Quenched free energy of a disordered three-leg Ising ladder

Ising spins ± sit on an infinite three-leg ladder. A step adds a row of three, with weight x for each equal pair along a leg, u if its first two spins are equal and v if its last two are. Steps are independently of type A with (x, v) = (2, 6) or B with (x, v) = (4, 1), equally likely, and u = 1 throughout. Bound γ = lim ⟨ln Z⟩/N = −βf per step.

Bounds are rounded outwards (lower ones down, upper ones up), as are the least and greatest ratios below. Gaps come from the printed numbers.

The state is the last row up to reversal of all spins, +++, ++−, +−− or +−+. From the old state (row) to the new (column), the transfer matrices are A = [54 6 36 6; 36 9 36 6; 36 6 54 6; 36 6 36 9] and B = [65 20 20 20; 20 65 20 20; 20 20 65 20; 20 20 20 65].

By Jensen, averaging Z itself bounds γ from above: (1/2)A + (1/2)B = [119 26 56 26; 56 74 56 26; 56 26 119 26; 56 26 56 74]/2 has the characteristic polynomial 4λ⁴ − 772λ³ + 45225λ² − 1063818λ + 8827056 and top eigenvalue (275 + √28921)/4 ≈ 111.2654, so γ ≤ 4.7120. Multiplying each type's matrix by some c > 0 only adds ⟨ln c⟩ to γ, but can improve this annealed bound (Morita). Annealing shifts the types' frequencies to 0.445 and 0.555, and c = (5, 4) counters that. It gives [530 110 260 110; 260 305 260 110; 260 110 530 110; 260 110 260 305]/2, with eigenvalue (1205 + 5√23929)/4 ≈ 494.6125, and subtracting (1/2) ln 5 + (1/2) ln 4 leaves γ ≤ 4.7060. Such weights on runs of 2, 3 and 4 steps give 4.7058647, 4.7058620 and 4.7058618. From below, ln Z is convex in the entries' logarithms, so each entry may be replaced by its geometric mean: [59.24525 10.95445 26.83282 10.95445; 26.83282 24.18677 26.83282 10.95445; 26.83282 10.95445 59.24525 10.95445; 26.83282 10.95445 26.83282 24.18677] has eigenvalue 103.3226, and γ ≥ 4.6378.

End the product of matrices with the column e = (1, 1, 1, 1), which doesn't change γ. A step M after the k steps W multiplies Z by a weighted mean of the ratios of WMe's components to We's, whatever came earlier. So the mean logarithms of the least and greatest ratio bound γ.
k = 0: Ae = (102, 87, 102, 87): 87 to 102; Be = (125, 125, 125, 125): 125. So (1/2) ln 87 + (1/2) ln 125 ≤ γ ≤ (1/2) ln 102 + (1/2) ln 125, or 4.647 ≤ γ ≤ 4.727.
k = 1: AAe = (10224, 8649, 10224, 8649): 2883/29 to 1704/17; ABe = (12750, 10875, 12750, 10875): 125; BAe = (12150, 11475, 12150, 11475): 459/5 to 486/5; BBe = (15625, 15625, 15625, 15625): 125. So (1/4) ln(2883/29) + (1/2) ln 125 + (1/4) ln(459/5) ≤ γ ≤ (1/4) ln(1704/17) + (1/2) ln 125 + (1/4) ln(486/5), or 4.693 ≤ γ ≤ 4.711.
k = 2: AAAe = (1023948, 865863, 1023948, 865863): 100.111 to 100.152; AABe = (1278000, 1081125, 1278000, 1081125): 125; ABAe = (1231200, 1046925, 1231200, 1046925): 96.268 to 8208/85; ABBe = (1593750, 1359375, 1593750, 1359375): 125; BAAe = (1215000, 1144125, 1215000, 1144125): 1695/17 to 100; BABe = (1518750, 1434375, 1518750, 1434375): 125; BBAe = (1491750, 1461375, 1491750, 1461375): 93.528 to 95.472; BBBe = (1953125, 1953125, 1953125, 1953125): 125. The unrounded ratios give 4.7033 ≤ γ ≤ 4.7068.

Gaps are relative to the plain annealed bound's excess over the last row's midpoint, 0.0061.
k | sequences | γ ≥ | γ ≤ | gap | time
2 | 8 | 4.7033 | 4.7068 | 57% | <0.01 s
3 | 16 | 4.70535 | 4.70605 | 11% | <0.01 s
4 | 32 | 4.70575 | 4.70591 | 2.6% | <0.01 s
5 | 64 | 4.705840 | 4.705870 | 0.49% | <0.01 s
6 | 128 | 4.7058572 | 4.7058635 | 0.10% | <0.01 s
7 | 256 | 4.7058608 | 4.7058622 | 0.023% | <0.01 s
8 | 512 | 4.70586158 | 4.70586185 | 0.0044% | <0.01 s

The periodic chain AB = [4470 2310 3660 2310; 3360 2145 3360 2010; 3660 2310 4470 2310; 3360 2010 3360 2145] grows at 4.6988 per step, below γ. Long pure stretches, with eigenvalues (105 + 3√1009)/2 and 125, give 4.7175, above γ.